A two-electron CdTe quantum dot in a magnetic field

Two electrons move in a continuous plane with ħω₀ = 5 meV of parabolic confinement and a perpendicular field of 5 T. CdTe is modelled by one band with m* = 0.096, dielectric constant 10.2 and |g*| = 1.6, taking 1 hartree = 27211.4 meV and μ_B = 0.057884 meV/T as exact. Is the ground state a singlet or a triplet?

Bounds on ε, on energies and on the fields at which levels change order are rounded outwards (lower ones down, upper ones up). Percentages come from the printed bounds.

In meV, ½ħω_c = 0.057884 × 5/0.096 = 3.01479, ħω = √(5² + 3.01479²) = 5.83858, and the effective hartree is 27211.4 × 0.096/10.2² = 25.1086. So the relative motion is p² + r²/4 + λ/r with λ = √(25.1086/5.83858) = 2.07376. If λ/r raises its lowest level of angular momentum m by ε, the energy is 5.83858(2 + m + ε) − 3.01479m, less 1.6 × 0.057884 × 5 = 0.46307 for the triplets of odd m. Only m ≥ 0 can win.

In the free state, Bazley gives ε ≥ min(λ/⟨r⟩, 2), and first order ε ≤ λ⟨r⟩/(2m + 1). The tangent 1/r ≥ 3/2a − r²/2a³ leaves an oscillator.
m | ⟨r⟩ | Bazley | a | tangent | first order
0 | √(π/2) | 1.654 | 1.9 | 1.6372 + 1(√0.3953 − 1), so 1.265 | 2.600
1 | (3/2)√(π/2) | 1.103 | 2.2 | 1.4139 + 2(√0.6105 − 1), so 0.976 | 1.300
2 | (15/8)√(π/2) | 0.882 | 2.6 | 1.1964 + 3(√0.7640 − 1), so 0.818 | 0.975

Now let f be that state times n powers of r. Rayleigh–Ritz gives upper bounds, and the inner projection λ/r ≥ λ|g⟩⟨g|r|g⟩⁻¹⟨g|, on the functions g = (free Hamiltonian − energy)f, gives lower ones.
m | at λ = 0 | simple bounds | n = 8
0 | 11.677 | [21.334, 26.858] | [21.99890, 21.99891]
1 | 14.038 | [20.477, 21.629] | [20.92888, 20.92889]
2 | 17.325 | [22.474, 23.018] | [22.75787, 22.75788]
The tangent at a = 3 puts m = 3 above 23.870 even with the Zeeman term, and rises by about 2.4 for each further m. So the ground state is the m = 1 triplet, with the m = 0 singlet 1.07001 to 1.07003 meV higher. Of the listed m, the simple bounds would leave m = 0 and 1 open.

The first five m have these energies at other fields, where a higher m may lie lower.
B (T) | ħω | λ | m = 0 | m = 1 | m = 2 | m = 3 | m = 4
0 | √(25 + 0²) = 5.000 | 2.241 | [19.364, 19.365] | [21.333, 21.334] | [25.010, 25.011] | [29.257, 29.258] | [33.760, 33.761]
1.25 | √(25 + 0.7537²) = 5.056 | 2.228 | [19.543, 19.544] | [20.672, 20.673] | [23.758, 23.759] | [27.187, 27.188] | [31.106, 31.107]
2.5 | √(25 + 1.507²) = 5.222 | 2.193 | [20.068, 20.069] | [20.413, 20.414] | [22.999, 23.000] | [25.711, 25.712] | [29.148, 29.149]
7.5 | √(25 + 4.522²) = 6.742 | 1.930 | [24.775, 24.776] | [22.457, 22.458] | [23.778, 23.779] | [24.410, 24.411] | [26.740, 26.741]
10 | √(25 + 6.030²) = 7.833 | 1.790 | [28.062, 28.063] | [24.619, 24.620] | [25.603, 25.604] | [25.510, 25.511] | [27.605, 27.606]
15 | √(25 + 9.044²) = 10.33 | 1.559 | [35.376, 35.377] | [29.939, 29.940] | [30.557, 30.558] | [29.325, 29.326] | [31.269, 31.270]

These selected pairs of levels provably change order:
m | n | between (T) | width/upper end | time
0 and 1 | 2 | 2.90 and 3.17 | 8.5% | 0.28 s
0 and 1 | 3 | 3.07879 and 3.07936 | 0.019% | 0.24 s
0 and 1 | 4 | 3.07897 and 3.07899 | 0.00065% | 0.22 s
1 and 3 | 8 | 12.70131 and 12.70132 | 7.9×10⁻⁵% | 0.26 s